Delsarte–Yudin bounds for 85 pure states on ℂP⁶ with the Riesz repulsion 1/r²

N = 85 pure states of a system with 7 levels act as classical particles. Unit vectors x and y have the distance r = √(1 − |⟨x,y⟩|²). The energy E sums 1/r² over all 3570 pairs, and E₀ is its minimum.

Bounds are rounded outwards (lower ones down, upper ones up) after allowing for numerical error, which can move even a round value. Gaps come from the printed bounds, and shares of the gap are rounded so that they add up.

With t = |⟨x,y⟩|², a pair has f(t) = 1/(1 − t). The zonal polynomials of ℂP⁶ are P₁ = (7t − 1)/6, P₂ = (36t² − 16t + 1)/21, P₃ = (165t³ − 135t² + 27t − 1)/56, P₄ = (715t⁴ − 880t³ + 330t² − 40t + 1)/126, … By the addition theorem, each structure factor S_k = 1 + (2/85) Σ_pairs P_k(t) is a sum of squares. For h = Σ c_k P_k,
E = 3612.5 c₀ − 42.5 h(1) + Σ_pairs (f − h) + 42.5 Σ_(k≥1) c_k S_k,
so E₀ ≥ 3612.5 c₀ − 42.5 h(1) if h ≤ f and c₁, c₂, … ≥ 0.

Where should h touch f? The uniform moments are ⟨t^j⟩ = 1/7, 1/28, 1/84, … If S₁ to S_m vanished, a particle's 84 partners would have Σ t^j = 85⟨t^j⟩ − 1 = 78/7, 57/28, 1/84, … up to j = m. Rule m, the Gauss or Radau quadrature for these sums, puts w partners at each root t of a polynomial. As f's derivatives are nonnegative, its Hermite interpolant there is an h ≤ f. Each has c_k ≥ 0, and proves E₀ ≥ 42.5 Σ w f. The last column is the rule's own 1 + Σ w P_(m+1)(t), which no real configuration can make negative. All entries are calculated from the unrounded t and w.
m | polynomial | t (w) | f(t) | lower bound | S_(m+1)
1 | 98t − 13 | 0.133 (84) | 1.153 | 4115.9 | −0.96
2 | t(104t − 19) | 0 (23.01), 0.183 (60.99) | 1.000, 1.224 | 4149.42 | 1.1
At m = 3, 432t² + 200t − 37 has a root outside (0, 1). Rule 2 has S₄ = 1.2, S₅ = 0.79, S₆ = 1.1, S₇ = 0.97, S₈ = 1.0, and nothing negative up to k = 14, so by duality those degrees add nothing.

For an explicit h of degree 2, round the nodes to 0, 0.2, 0.2 (doubled where h is tangent). Calculated unrounded and shown to 5 decimals, f's divided differences are
order 0: 1, 1.25, 1.25
order 1: 1.25, 1.5625
order 2: 1.5625
h = 1 + 1.25t + 1.5625t(t − 0.2)
= 1 + 0.9375t + 1.5625t²
= 1.18973 + 1.39881 P₁ + 0.91146 P₂.
Here f − h = t(t − 0.2)² f⁽³⁾(ξ)/6 ≥ 0, h(1) = 3.5 and E₀ ≥ 4149.1.

The best of 475 numerical descents has, numerically, 85 inequivalent sites, with t from 2×10⁻⁵ to 0.283. Its verified energy gives 4149.42 ≤ E₀ ≤ 4152.03. Random positions average 4284.0, so the correlation energy (the amount that the upper bound saves) is 132.0. Relative to the correlation energy, the gap is 27% at degree 1 and 2.0% at 2.

Of the remaining gap of 2.61, Σ (f − h) supplies 94.7% (all shares are uncertified, and from unrounded values). Here the trial's pairs are assigned to the relaxed optimum's nearest shell in t:
r | partners, relaxed | partners, trial | share of gap
0.904 | 61.0 | 55.39 | 54.4%
1.000 | 23.0 | 28.61 | 40.3%
The S_k supply 5.3%. Forbidding P_k at degree 2 adds the last column to the relative gap. A 0 means zero within the solvers' tolerance.
k | c_k | relaxed S_k | trial S_k | share of gap | loss
1 | 1.38 | 0 | 1.8×10⁻⁵ | under 0.1% | 439%
2 | 0.873 | 0 | 0.0037 | 5.3% | 25%

No slack term can exceed the gap, so a ground state has every r ≥ 0.42 (by interval bounds on the last f − h; the trial's least is 0.847) and S₁ ≤ 2.61/(42.5c₁) ≤ 0.045.